# Superexchange as a rigorous lower bound: 6 electrons in 5 orbitals of allyl chloride with its C3–Cl bond stretched to 2.75 Å

Allyl chloride (C₃H₅Cl, SMILES C=CCCl, with its heavy atoms numbered from the left), with its C3–Cl bond stretched from 1.80 to 2.75 Å. Bond lengths in Å: C1–C2 1.32. We keep 6 electrons in 5 atom-centred combinations of RHF/6-31G* orbitals, and freeze the other 34. They are 1 = p(C1), 2 = p(C2), 3 = p(Cl), 4 = p(C3→Cl), 5 = p(Cl→C3). Only the Coulomb integrals (pp|qq) and the larger exchange integrals (pq|pq) are kept, and the mean field of the others is included in h.

H = Σ h_pq E_pq + ½ Σ (pq|rs) (E_pq E_rs − δ_qr E_ps), where E_pq = a†_p↑ a_q↑ + a†_p↓ a_q↓. It is defined by these rounded integrals, in units of 10 millihartree, with h_pq = h_qp and (pq|rs) = (qp|rs) = (rs|pq). Any others are zero.
h11 = −124, h22 = −144, h33 = −195, h44 = −152, h55 = −200, h12 = 15, h14 = 1, h23 = −1, h24 = 11, h45 = −8
(11|11) = 61, (11|22) = 34, (11|33) = 12, (11|44) = 20, (11|55) = 12, (22|22) = 63, (22|33) = 15, (22|44) = 30, (22|55) = 16, (33|33) = 52, (33|44) = 21, (33|55) = 46, (44|44) = 63, (44|55) = 25, (55|55) = 52
(35|35) = 3

Proved bounds are rounded outwards, and the gaps between them come from the printed numbers. Means, estimates and other approximate numbers below are rounded one at a time, so a list of them can miss its exact total in the last digit, and one that shows as zero may just be small. The bounds and gains that are used to compare choices come from unrounded coefficients, so a proof with rounded ones can differ from them. Choices that are combined are tuned again together, so their gains do not simply add.

The aim is to bound the lowest energy E of 6 electrons from below, starting from the limit of weak hopping. Write n_p = E_pp, T_pq = E_pq + E_qp and S_p for the spin in orbital p, with numbers in place of subscripts, as in T12.

## Charges, spins and hops

An exchange integral K = (pq|pq) contributes −2K S_p·S_q − ½ K n_p n_q, and also moves a pair between the occupations (n_p, n_q) = (2, 0) and (0, 2) with the amplitude K. Adding K to the energy of each of those two makes that pair hopping a square. Dropping these squares leaves
H ≥ D + 15 T12 + T14 − T23 + 11 T24 − 8 T45 − 6 S3·S5,
where D depends only on the occupations. It is Σ h_pp n_p, plus (pp|pp) for each doubly occupied orbital, plus ((pp|qq) − ½ K) n_p n_q for each p < q, less K where they hold (2, 0) or (0, 2).

Writing the occupations of orbitals 1 to 5 in a row, D is lowest for 11211, where it is −636. If the hops t T_pq between two singly occupied orbitals lead to occupations that are higher by Δ and Δ′, second-order perturbation theory lowers their singlet by J ≈ 2t²/Δ + 2t²/Δ′. That is Anderson's superexchange, which is an estimate and not a bound.

| hop | t | rise in D | estimated J |
| --- | --- | --- | --- |
| T12 | 15 | 27 (to 20211), 29 (to 02211) | 32.18 |
| T14 | 1 | 42 (to 21201), 42 (to 01221) | 0.10 |
| T23 | −1 | 64.5 (to 12111) | none |
| T24 | 11 | 34 (to 12201), 32 (to 10221) | 14.68 |
| T45 | −8 | 58 (to 11220), 4 (to 11202) | 34.21 |

## A trial state

H is small enough to diagonalize numerically, so we use the ground state to choose the total spin and up to six ways to pair the spins. Start from a spin state Φ with the occupations 11211, creating the electrons in the order of their orbitals. A bracket [pq] means that the spins of p and q are ↑↓ − ↓↑. Then mix in the hops, with amplitudes that are tuned between 0 and twice the estimate −t/Δ, and rounded:
Φ = 10[12][45] − [14][25]
X = −0.34 E12 − 0.37 E21 − 0.05 E14 + 0.02 E23 − 0.25 E24 − 0.31 E42 + 0.1 E45 + 0.68 E54
ψ = (1 + X + X²/2) Φ
Summing exactly over its determinants gives, for the main couplings and hops,
⟨S1·S2⟩ ≈ −0.53, ⟨S2·S4⟩ ≈ −0.05, ⟨S4·S5⟩ ≈ −0.45
⟨T12⟩ ≈ −1.63, ⟨T24⟩ ≈ −0.45, ⟨T45⟩ ≈ 1.47
The hops contribute −41.0704 to its energy and the rest of H −626.3596, both rounded up, so E ≤ −667.43.

## Completing the square on each hop

When orbitals p and q hold two electrons, T_pq connects only their singlet |s⟩ to |20⟩ and |02⟩, each with the amplitude √2. For any α, α′ > 0 take the vectors x = α|20⟩ + √2 t|s⟩ and y = α′|02⟩ + √2 t|s⟩. The nonnegative operator xx†/α + yy†/α′ is then that part of t T_pq, plus α|20⟩⟨20| + α′|02⟩⟨02| + J|s⟩⟨s|. When they hold one or three electrons, T_pq has the eigenvalues ±1, so t T_pq + |t| ≥ 0. Altogether,
t T_pq ≥ −F(n_p, n_q) − J |s⟩⟨s|, with J = 2t²/α + 2t²/α′,
where F(2, 0) = α, F(0, 2) = α′, F = |t| when n_p + n_q is odd, and F = 0 otherwise. On singly occupied orbitals |s⟩⟨s| = ¼ − S_p·S_q.

A larger α gives a smaller J, but it is taken from the energy of the ionic occupations, which mustn't sink below the rest. So α can be about Δ, less |t| for each other hop that the transfer leaves with an odd number of electrons, plus the spin energy that the transfer destroys. Occupations with two transfers limit the sum of two α, and at a fixed sum, Σ t²/α is least with each α in proportion to |t|. These values were tuned numerically, and each J is rounded up. To allow for rounding, the tuning for a proof keeps 1.5 millihartree to spare on all the occupations but those of Φ.

| hop | Σ of the sizes of the other hops at its ends | α | α′ | J |
| --- | --- | --- | --- | --- |
| T12 | 13 | 43 | 38 | 22.31 |
| T14 | 34 | 22 | 46 | 0.14 |
| T23 | 26 | 50 | 0.59 | 3.43 |
| T24 | 25 | 18 | 38 | 19.82 |
| T45 | 12 | 39 | 12 | 13.95 |

A hop that has an odd number of electrons in 11211 itself would lose a whole |t| there. But its two values of F need only have a product of at least t², so move most of the cost to the other side:
T23: F(2, 1) = 13 and F(1, 2) = 0.08

Now H is at least D − Σ F plus spin terms. These are −J/4 for each hop whose orbitals are both singly occupied, and the Heisenberg model
22.31 S1·S2 + 0.14 S1·S4 + 3.43 S2·S3 + 19.82 S2·S4 − 6 S3·S5 + 13.95 S4·S5

## Bounding the spins

In 11211 only orbitals 1, 2, 4 and 5 have spins, so concentrate on the couplings among those, and bound each of the others by itself. Each S_p·S_q lies between −¾ and ¼, which gives about −42.17. But a spin can't satisfy all its couplings at once, so split the model into clusters and bound each whole. Three spins with the couplings a, b and c have their lowest doublet at −(a + b + c)/4 − ½ √(a² + b² + c² − ab − bc − ca), because adding (a + b + c)/4 leaves an operator whose square is constant on doublets. The formula for three spins also gives the lowest singlet of four spins, with a, b, c = J12 + J34, J13 + J24, J14 + J23 in terms of their couplings. Every level of four spins that isn't a singlet appears among the four states with one spin down.

- 22.31 S1·S2 + 0.14 S1·S4 + 19.82 S2·S4 + 13.95 S4·S5 has a, b, c = 36.26, 0.14, 19.82, so the lowest singlet is near −29.72, the lowest state with one spin down near −19.32 and the state with all spins up near 14.06. It is at least −29.72.

With −J/4 for each hop between lone spins, summed and rounded down, the spin terms in 11211 are at least −29.72 − 14.06 = −43.78.

## Checking the occupations

An empty or doubly occupied orbital has no spin, so it drops out of its clusters, and what is left of each is bounded in the same way, rounding down. What remains is a classical problem: to find the lowest total among the 45 ways to occupy the orbitals. The closest contenders are these.

| occupations | D − D(11211) | Σ F | spin terms, at least | total |
| --- | --- | --- | --- | --- |
| 11211 | 0 | 0.08 | −43.78 | −43.86 |
| 11112 | 0 | 8 | −35.1 | −43.1 |
| 11202 | 4 | 24.08 | −22.32 | −42.4 |
| 20211 | 27 | 55.59 | −13.96 | −42.55 |
| 02202 | 27 | 68 | 0 | −41 |
| 02112 | 30 | 71 | 0 | −41 |
| 20202 | 37 | 77.59 | 0 | −40.59 |
| 20220 | 79 | 120.59 | 0 | −41.59 |

The other 37 have totals of at least −38.08. Hence E ≥ −636 − 43.86 = −679.86.

The lower bound is at most 12.43 below the upper bound. Evaluating each nonnegative part in ψ shows where that slack lies.

| part | slack |
| --- | --- |
| the squares for T12 | 1.52 |
| the squares for T24 | 4.53 |
| the squares for T45 | 1.36 |
| the squares for the weaker hops | 2.01 |
| the squares for pair hopping | 0.02 |
| the bounds on the spin terms | 0.45 |
| occupations whose total isn't the lowest | 2.53 |
| rounding of the total and of the rows above | 0.01 |

## Letting α depend on the other orbitals

A transfer can cost much less once other electrons have moved, and a single α has to respect the cheapest case. The least rise in D for each of the main hops between lone spins, first from 11211 and then from any occupations with one electron at each of its ends, is: T12, 27 and 19; T14, 42 and 25; T24, 32 and 9; T45, 4 and −68.

The other orbitals' occupations commute with T_pq, so its squares may depend on them. When they differ from those in 11211, use other values β and β′ in place of α and α′. The singlet then costs 2t²/β + 2t²/β′, and any excess over J, rounded up, becomes F(1, 1).

With everything optimized again and nothing rounded, the bound would be about −678.73 without any β. From there, using β for one hop would gain (computed, not proved): T12, 0.82; T14, 0.00; T24, 0.65; T45, 0.66. Doing it for all of these would gain 1.85. A hop can help with others though not alone, so start from all of them, and leave out each in turn, smallest gain first, if nine tenths of that total remains. Do it for T12, T24 and T45.

| hop | α | α′ | J | β, β′ and F(1, 1) |
| --- | --- | --- | --- | --- |
| T12 | 38 | 42 | 22.56 | 45, 36, 0 |
| T14 | 18 | 31 | 0.18 | none |
| T23 | 76 | 1.9 | 1.08 | none |
| T24 | 35 | 35 | 13.83 | 19, 44, 4.41 |
| T45 | 64 | 10 | 14.8 | 27, 12, 0.61 |

T23: F(2, 1) = 14 and F(1, 2) = 0.08

The clusters become
- 22.56 S1·S2 + 0.18 S1·S4 + 13.83 S2·S4 + 14.8 S4·S5 has a, b, c = 37.36, 0.18, 13.83, so the lowest singlet is near −29.13, the lowest state with one spin down near −16.33 and the state with all spins up near 12.84. It is at least −29.14.

With −J/4 for each hop between lone spins, summed and rounded down, the spin terms in 11211 are at least −29.14 − 12.85 = −41.99.

| occupations | D − D(11211) | Σ F | spin terms, at least | total |
| --- | --- | --- | --- | --- |
| 11211 | 0 | 0.08 | −41.99 | −42.07 |
| 11112 | 0 | 12.41 | −29.15 | −41.56 |
| 11202 | 4 | 22.08 | −22.56 | −40.64 |
| 20112 | 26 | 66 | 0 | −40 |
| 20211 | 27 | 52.51 | −14.8 | −40.31 |
| 02202 | 27 | 67 | 0 | −40 |
| 02211 | 29 | 54.61 | −14.8 | −40.41 |
| 02112 | 30 | 70 | 0 | −40 |
| 11220 | 58 | 76.08 | −22.56 | −40.64 |
| 12012 | 70 | 110 | −0.19 | −40.19 |

The other 35 have totals of at least −40. Hence E ≥ −636 − 42.07 = −678.07.

The lower bound is at most 10.64 below the upper bound. Evaluating each nonnegative part in ψ shows where that slack lies.

| part | slack |
| --- | --- |
| the squares for T12 | 1.67 |
| the squares for T24 | 3.69 |
| the squares for T45 | 1.60 |
| the squares for the weaker hops | 1.89 |
| the squares for pair hopping | 0.02 |
| the bounds on the spin terms | 0.08 |
| occupations whose total isn't the lowest | 1.67 |
| rounding of the total and of the rows above | 0.02 |

## Result

So −678.07 ≤ E ≤ −667.43 is proved for this Hamiltonian. The window is 10.64 wide (about 106 millihartree). Diagonalizing in floating point gives E ≈ −669.21, which isn't part of the proof.

# The same method for 6 electrons in 5 orbitals of allyl chloride with its C3–Cl bond stretched to 3.90 Å

Allyl chloride (C₃H₅Cl, SMILES C=CCCl, with its heavy atoms numbered from the left), with its C3–Cl bond stretched from 1.80 to 3.90 Å. Bond lengths in Å: C1–C2 1.32; C2–C3 1.49. We keep 6 electrons in 5 atom-centred combinations of RHF/6-31G* orbitals, and freeze the other 34. They are 1 = p(C1), 2 = p(C2), 3 = p(C3), 4 = p(Cl), 5 = p′(Cl). Only the Coulomb integrals (pp|qq) and the larger exchange integrals (pq|pq) are kept, and the mean field of the others is included in h.

H = Σ h_pq E_pq + ½ Σ (pq|rs) (E_pq E_rs − δ_qr E_ps), where E_pq = a†_p↑ a_q↑ + a†_p↓ a_q↓. It is defined by these rounded integrals, in units of 10 millihartree, with h_pq = h_qp and (pq|rs) = (qp|rs) = (rs|pq). Any others are zero.
h11 = −116, h22 = −132, h33 = −126, h44 = −183, h55 = −182, h12 = 16, h13 = 1, h23 = 12, h35 = −3
(11|11) = 62, (11|22) = 34, (11|33) = 20, (11|44) = 10, (11|55) = 10, (22|22) = 63, (22|33) = 31, (22|44) = 11, (22|55) = 12, (33|33) = 62, (33|44) = 14, (33|55) = 15, (44|44) = 51, (44|55) = 45, (55|55) = 49
(45|45) = 3

The aim is to bound the lowest energy E of 6 electrons from below, starting from the limit of weak hopping.

## Charges, spins and hops

An exchange integral K = (pq|pq) contributes −2K S_p·S_q − ½ K n_p n_q, and also moves a pair between the occupations (n_p, n_q) = (2, 0) and (0, 2) with the amplitude K. Adding K to the energy of each of those two makes that pair hopping a square. Dropping these squares leaves
H ≥ D + 16 T12 + T13 + 12 T23 − 3 T35 − 6 S4·S5,
where D depends only on the occupations. It is Σ h_pp n_p, plus (pp|pp) for each doubly occupied orbital, plus ((pp|qq) − ½ K) n_p n_q for each p < q, less K where they hold (2, 0) or (0, 2).

Writing the occupations of orbitals 1 to 5 in a row, D is lowest for 11121, where it is −592.

| hop | t | rise in D | estimated J |
| --- | --- | --- | --- |
| T12 | 16 | 29 (to 20121), 28 (to 02121) | 35.94 |
| T13 | 1 | 42 (to 21021), 42 (to 01221) | 0.10 |
| T23 | 12 | 31 (to 12021), 32 (to 10221) | 18.29 |
| T35 | −3 | 70 (to 11220), 8 (to 11022) | 2.51 |

## A trial state

H is small enough to diagonalize numerically, so we use the ground state to choose the total spin and up to six ways to pair the spins. Start from a spin state Φ with the occupations 11121, creating the electrons in the order of their orbitals. A bracket [pq] means that the spins of p and q are ↑↓ − ↓↑. Then mix in the hops, with amplitudes that are tuned between 0 and twice the estimate −t/Δ, and rounded:
Φ = 10[12][35] − 3[13][25]
X = −0.41 E12 − 0.44 E21 − 0.04 E13 − 0.35 E23 − 0.34 E32 + 0.04 E35 + 0.3 E53
ψ = (1 + X + X²/2) Φ
Summing exactly over its determinants gives, for the main couplings and hops,
⟨S1·S2⟩ ≈ −0.45, ⟨S2·S3⟩ ≈ −0.18
⟨T12⟩ ≈ −1.55, ⟨T23⟩ ≈ −0.79
The hops contribute −36.80 to its energy and the rest of H −581.65, both rounded up, so E ≤ −618.45.

## Completing the square on each hop

These values were tuned numerically, and each J is rounded up.

| hop | Σ of the sizes of the other hops at its ends | α | α′ | J |
| --- | --- | --- | --- | --- |
| T12 | 13 | 48 | 35 | 25.3 |
| T13 | 31 | 27 | 37 | 0.13 |
| T23 | 20 | 21 | 48 | 19.72 |
| T35 | 13 | 29 | 6.4 | 3.44 |

Now H is at least D − Σ F plus spin terms. These are −J/4 for each hop whose orbitals are both singly occupied, and the Heisenberg model
25.3 S1·S2 + 0.13 S1·S3 + 19.72 S2·S3 + 3.44 S3·S5 − 6 S4·S5

## Bounding the spins

In 11121 only orbitals 1, 2, 3 and 5 have spins, so concentrate on the couplings among those, and bound each of the others by itself. Each S_p·S_q lies between −¾ and ¼, which gives about −36.44. But a spin can't satisfy all its couplings at once, so split the model into clusters and bound each whole.

- 25.3 S1·S2 + 0.13 S1·S3 + 19.72 S2·S3 + 3.44 S3·S5 has a, b, c = 28.74, 0.13, 19.72, so the lowest singlet is near −24.81, the lowest state with one spin down near −22.09 and the state with all spins up near 12.15. It is at least −24.82.

With −J/4 for each hop between lone spins, summed and rounded down, the spin terms in 11121 are at least −24.82 − 12.15 = −36.97.

## Checking the occupations

What remains is a classical problem: to find the lowest total among the 45 ways to occupy the orbitals. The closest contenders are these.

| occupations | D − D(11121) | Σ F | spin terms, at least | total |
| --- | --- | --- | --- | --- |
| 11121 | 0 | 0 | −36.97 | −36.97 |
| 11112 | 1 | 3 | −34.03 | −36.03 |
| 11022 | 8 | 19.4 | −25.31 | −36.71 |
| 02022 | 27 | 62.4 | 0 | −35.4 |
| 20121 | 29 | 61 | −3.44 | −35.44 |
| 20112 | 29 | 64 | 0 | −35 |
| 10221 | 32 | 68 | 0 | −36 |
| 20022 | 46 | 81.4 | 0 | −35.4 |
| 20220 | 90 | 125 | 0 | −35 |

The other 36 have totals of at least −32. Hence E ≥ −592 − 36.97 = −628.97.

The lower bound is at most 10.52 below the upper bound.

| part | slack |
| --- | --- |
| the squares for T12 | 1.61 |
| the squares for T23 | 3.29 |
| the squares for the weaker hops | 2.40 |
| the squares for pair hopping | 0.00 |
| the bounds on the spin terms | 0.07 |
| occupations whose total isn't the lowest | 3.14 |
| rounding of the total and of the rows above | 0.01 |

## Letting α depend on the other orbitals

The least rise in D for each of the main hops between lone spins, first from 11121 and then from any occupations with one electron at each of its ends, is: T12, 28 and 18; T13, 42 and 34; T23, 31 and 14; T35, 8 and −83.

The other orbitals' occupations commute with T_pq, so its squares may depend on them. When they differ from those in 11121, use other values β and β′ in place of α and α′.

With everything optimized again and nothing rounded, the bound would be about −628.37 without any β. From there, using β for one hop would gain (computed, not proved): T12, 0.96; T13, 0.00; T23, 0.55; T35, 0.49. Doing it for all of these would gain 1.47. A hop can help with others though not alone, so start from all of them, and leave out each in turn, smallest gain first, if nine tenths of that total remains. Do it for T12, T23 and T35.

| hop | α | α′ | J | β, β′ and F(1, 1) |
| --- | --- | --- | --- | --- |
| T12 | 43 | 42 | 24.1 | 47, 36, 1.02 |
| T13 | 30 | 32 | 0.13 | none |
| T23 | 32 | 32 | 18 | 23, 50, 0.29 |
| T35 | 67 | 5 | 3.87 | 26, 2.6, 3.75 |

The clusters become
- 24.1 S1·S2 + 0.13 S1·S3 + 18 S2·S3 + 3.87 S3·S5 has a, b, c = 27.97, 0.13, 18, so the lowest singlet is near −23.74, the lowest state with one spin down near −20.60 and the state with all spins up near 11.53. It is at least −23.75.

With −J/4 for each hop between lone spins, summed and rounded down, the spin terms in 11121 are at least −23.75 − 11.53 = −35.28.

| occupations | D − D(11121) | Σ F | spin terms, at least | total |
| --- | --- | --- | --- | --- |
| 11121 | 0 | 0 | −35.28 | −35.28 |
| 11112 | 1 | 4.31 | −31.91 | −35.22 |
| 11022 | 8 | 19.02 | −24.11 | −35.13 |
| 02022 | 27 | 61.6 | 0 | −34.6 |
| 02121 | 28 | 58.75 | −3.88 | −34.63 |
| 20121 | 29 | 59.75 | −3.88 | −34.63 |
| 20112 | 29 | 63 | 0 | −34 |
| 10212 | 33 | 67 | 0 | −34 |
| 20022 | 46 | 79.6 | 0 | −33.6 |
| 11220 | 70 | 81.02 | −24.11 | −35.13 |

The other 35 have totals of at least −33. Hence E ≥ −592 − 35.28 = −627.28.

The lower bound is at most 8.83 below the upper bound.

| part | slack |
| --- | --- |
| the squares for T12 | 1.19 |
| the squares for T23 | 2.62 |
| the squares for the weaker hops | 3.30 |
| the squares for pair hopping | 0.00 |
| the bounds on the spin terms | 0.03 |
| occupations whose total isn't the lowest | 1.67 |
| rounding of the total and of the rows above | 0.02 |

## Result

So −627.28 ≤ E ≤ −618.45 is proved for this Hamiltonian. The window is 8.83 wide (about 88 millihartree). Diagonalizing in floating point gives E ≈ −619.64, which isn't part of the proof.